Two-electron density-matrix bounds for GaO, (9e, 8o)

The bond length is set to 1.71 Å. H is the Coulomb Hamiltonian of 9 electrons in the 8 natural orbitals of a ²A₁ CASSCF/cc-pVDZ solution, with 15 inner orbitals (8 a₁, 1 a₂, 3 b₁, 3 b₂) kept full. This finite model is defined by its integrals in double precision, and its lower bounds say nothing about the continuum.

Orbitals (C2v labels; main atomic weights):
1 (a₁): O 2sσ
2 (a₁): σ; O 2p 50%, Ga 4s 49%
3 (b₁), 4 (b₂): π; O 2p 85%, Ga 4p 14%
5 (a₁): mixed σ; Ga 4s 36%, O 2p 35%
6 (b₁), 7 (b₂): π*; Ga 4p 62%, O 2p 13%, non-valence 25%
8 (a₁): σ*; Ga 4p 47%, O 2p 13%, non-valence 21%

The determinant Φ with occupations |22221000⟩ and unpaired spins up lies at −1997.9982 hartree. E is H's lowest doublet eigenvalue, in millihartree (mEh) from there, and −E will be called the correlation energy. How closely does each positivity condition bound E, and what does it forbid?

Energy bounds are rounded outwards (lower ones down, upper ones up). The gaps and percentages that follow come from the printed numbers, and are rounded down where marked ≥.

⟨H⟩ is linear in the one- and two-electron density matrices (the moments), so its minimum under conditions that every state obeys is a lower bound, here certified in interval arithmetic. The minimizing moments are called the optimum. With annihilators a, occupations n = a†a and their total N, ⟨B†B⟩ ≥ 0 for any linear combination B of monomials aa (D), a†a† (Q) or a†a (G). For aaa (T1) or a†aa (T2), the three-electron terms cancel in ⟨B†B + BB†⟩ ≥ 0. With S_z = S = 1/2, the sum rules are ⟨X(N↑ − 5)⟩ = ⟨X(N↓ − 4)⟩ = ⟨XS₊⟩ = 0 for X = 1 or a†a. They fix 10 ↑↑, 20 ↑↓ and 6 ↓↓ electron pairs, and 3, 12 and 6 hole pairs. The 876 distinct moments fill blocks of these sizes.
operators | A₁ | A₂ | B₁ | B₂
D, Q, ΔS_z = 0 | 24 | 8 | 16 | 16
D, Q, ΔS_z = ±1 | 8 | 4 | 8 | 8
G, ΔS_z = 0 | 48 | 16 | 32 | 32
G, ΔS_z = ±1 | 24 | 8 | 16 | 16
T1, ΔS_z = ±1/2 | 64 | 48 | 56 | 56
T1, ΔS_z = ±3/2 | 12 | 16 | 14 | 14
T2, ΔS_z = ±1/2 | 224 | 144 | 184 | 184
T2, ΔS_z = ±3/2 | 64 | 48 | 56 | 56

H couples Φ by V = 238 mEh to a function with occupations |22111110⟩ that lies Δ = 1389 above it, so those two alone reach about Δ/2 − √(V² + Δ²/4) = −40. Full CI (616 ²A₁ functions) gives a state Ψ with the leading weights |22221000⟩ 0.920, |22111110⟩ 0.012, |21221001⟩ 0.0088, |22021200⟩ 0.0082, |22201020⟩ 0.0082, |21122100⟩ 0.0077 and occupations 1.995, 1.953, 1.950, 1.950, 1.014, 0.052, 0.052, 0.035. Ψ proves E ≤ −143.534 and is numerically exact, so a lower bound's gap to that is its own slack. Among cheaper upper bounds, CISD (79 functions) gives −129.9, CISDT (258 functions) gives −135.8 and CISDTQ (478 functions) gives −142.88, with excitations counted by orbital occupations.

In the ladder, Pauli caps each spin orbital at one electron. An eigenvalue is the least value of a condition's mean square over B with coefficients of norm 1, and the last column has those below −10⁻⁵ of the next two conditions, at each optimum.
conditions | E ≥ | gap | gap over −E | seconds | eigenvalues
D | −5399 | 5255.466 | 3661% | 0.7 | Q −3.3, G −15
D+Pauli | −4096 | 3952.466 | 2754% | 0.4 | Q −1.0, G −5.4
DQ | −1051 | 907.466 | 632% | 0.7 | G −1.7, T1 −0.37
DG | −176.2 | 32.666 | 23% | 0.8 | Q −0.061, T1 −0.054
DQG | −155.96 | 12.426 | 8.7% | 1.0 | T1 −0.0077, T2 −0.011
DQG+T1 | −150.50 | 6.966 | 4.9% | 2.0 | T2 −0.0034
DQG+T2 | −144.341 | 0.807 | 0.56% | 14 | –
DQG+T1+T2 | −144.341 | 0.807 | 0.56% | 14 | –

D alone lets orbital 1 [O 2sσ] hold 4.25 electrons, and Pauli closes 25% of the D gap.

The D+Pauli optimum violates Q, for example on orbitals 1 [O 2sσ], 2 [σ] and 5 [mixed σ]. Take B₁ = a†₁↑a†₂↑ and B₂ = a†₁↑a†₅↑.
rounded mean of | Ψ | D+Pauli
B₁†B₁ = (1−n₁↑)(1−n₂↑) = 1 − n₁↑ − n₂↑ + n₁↑n₂↑ | 0.000 | 1.576
B₂†B₂ = (1−n₁↑)(1−n₅↑) = 1 − n₁↑ − n₅↑ + n₁↑n₅↑ | 0.000 | −0.266
B₁†B₂ = −(1 − n₁↑)a†₅↑a₂↑ | 0.000 | −1.298
The last column's −0.266 for B₂ is already impossible, and the cross term makes it worse. For B = B₁ + B₂, ⟨B†B⟩ = 1.576 − 0.266 − 2×1.298 = −1.286, against 0.000 in Ψ. In all, Q closes 77% of the D+Pauli gap. Imposing this 2×2 block alone gives E ≥ −4060, or 1.2% of the gain from Q. All of Q on these 3 orbitals gives E ≥ −3473, or 20% of that gain.

The DQ optimum violates G, for example on orbital 7 [π*]. For B = a†₇↑a₇↓, B†B = (1−n₇↑)n₇↓ = n₇↓ − n₇↑n₇↓ has the mean 0.014 in Ψ, but −0.076 in that optimum. In all, G closes 99% of the DQ gap. Imposing this inequality alone gains next to nothing.

The DG optimum violates Q, for example on orbitals 3, 4 [π]. For B = a†₃↓a†₄↓, B†B = (1−n₃↓)(1−n₄↓) = 1 − n₃↓ − n₄↓ + n₃↓n₄↓ has the mean 0.003 in Ψ, but −0.013 in that optimum. In all, Q closes 62% of the DG gap. Imposing this inequality alone gives E ≥ −175.9, or 1.5% of the gain from Q. All of Q on these 2 orbitals gives E ≥ −175.6, or 3.0% of that gain.

The DQG optimum violates T1, for example on orbitals 3 [π] and 6 [π*]. For B = a₆↓a₃↓a₃↑ (braces are anticommutators), {B†, B} = n₃↑n₃↓n₆↓ + (1−n₃↑)(1−n₃↓)(1−n₆↓) = 1 − n₃↑ − n₃↓ − n₆↓ + n₃↑n₃↓ + n₃↑n₆↓ + n₃↓n₆↓ has the mean 0.001 in Ψ, but −0.003 in that optimum. In all, T1 closes 44% of the DQG gap. Imposing this inequality alone gives E ≥ −155.90, or 1.1% of the gain from T1. All of T1 on these 2 orbitals gives E ≥ −155.88, or 1.5% of that gain.

The DQG optimum violates T2, for example on orbitals 4 [π] and 6, 7 [π*]. For B = a†₆↑a₇↓a₄↓, {B†, B} = n₄↓(1−n₆↑)n₇↓ + (1−n₄↓)n₆↑(1−n₇↓) = n₆↑ − n₄↓n₆↑ + n₄↓n₇↓ − n₆↑n₇↓ has the mean 0.001 in Ψ, but −0.004 in that optimum. In all, T2 closes 94% of the DQG gap. Imposing this inequality alone gives E ≥ −155.94, or 0.2% of the gain from T2. All of T2 on these 3 orbitals gives E ≥ −155.75, or 1.8% of that gain.

The DQG+T1 optimum violates T2, for example on orbitals 1 [O 2sσ], 2 [σ], 3 [π], 6 [π*] and 8 [σ*]. Take B₁ = a†₁↑a₈↓a₂↓, B₂ = a†₃↑a₆↓a₁↓ and B₃ = a†₁↑a₈↓a₁↓, with {B₁†, B₂} = 0.
rounded mean of | Ψ | DQG+T1
{B₁†, B₁} = (1−n₁↑)n₂↓n₈↓ + n₁↑(1−n₂↓)(1−n₈↓) = n₁↑ − n₁↑n₂↓ − n₁↑n₈↓ + n₂↓n₈↓ | 0.02530 | 0.02700
{B₂†, B₂} = n₁↓(1−n₃↑)n₆↓ + (1−n₁↓)n₃↑(1−n₆↓) | 0.01250 | 0.01327
{B₃†, B₃} = (1−n₁↑)n₁↓n₈↓ + n₁↑(1−n₁↓)(1−n₈↓) | 0.00150 | 0.00091
{B₁†, B₃} = [(1−n₁↑)n₈↓ − n₁↑(1−n₈↓)]a†₂↓a₁↓ = −(n₁↑ − n₈↓)a†₂↓a₁↓ | −0.00419 | −0.00523
{B₂†, B₃} = −[n₁↓ + (1−n₁↓)]a†₁↑a†₆↓a₈↓a₃↑ = −a†₁↑a†₆↓a₈↓a₃↑ | 0.00141 | 0.00201
For B = B₁ − B₂ + 5B₃, the last column gives ⟨B†B + BB†⟩ = 0.02700 + 0.01327 + 25×0.00091 − 10×0.00523 − 10×0.00201 = −0.00938, against 0.01930 in Ψ. In all, T2 closes 88% of the DQG+T1 gap. Imposing this 3×3 block alone gains next to nothing. All of T2 on these 5 orbitals gives E ≥ −150.23, or 4.4% of the gain from T2.

The optima's moments, here and above, are uncertified. In this selection, n with no arrow counts both spins, and S is an orbital's spin.
rounded mean of | Ψ | DQG+T1+T2 | DQG+T1 | DQG | DQ
n₁ | 1.995 | 1.995 | 1.994 | 1.992 | 1.768
n₂ | 1.953 | 1.953 | 1.949 | 1.944 | 1.517
n₃, n₄ | 1.950 | 1.948 | 1.939 | 1.926 | 1.546
n₅ | 1.014 | 1.015 | 1.026 | 1.052 | 1.293
n₆, n₇ | 0.052 | 0.053 | 0.057 | 0.060 | 0.454
n₈ | 0.035 | 0.036 | 0.039 | 0.041 | 0.422
a†₆↑a†₆↓a₃↓a₃↑ | −0.094 | −0.095 | −0.100 | −0.100 | −0.370
a†₈↑a†₈↓a₂↓a₂↑ | −0.048 | −0.049 | −0.053 | −0.060 | −0.056
a†₆↑a†₆↓a₂↓a₂↑ | −0.022 | −0.022 | −0.028 | −0.038 | −0.060
S₃·S₆ | −0.019 | −0.019 | −0.020 | −0.019 | 0.017
S₅·S₈ | −0.005 | −0.005 | −0.006 | −0.008 | −0.014

So −144.341 ≤ E ≤ −143.534. CISD provably holds at least 129.9/155.96 ≥ 83.2% of the correlation energy by DQG, and 129.9/144.341 ≥ 89.9% by DQG+T1+T2.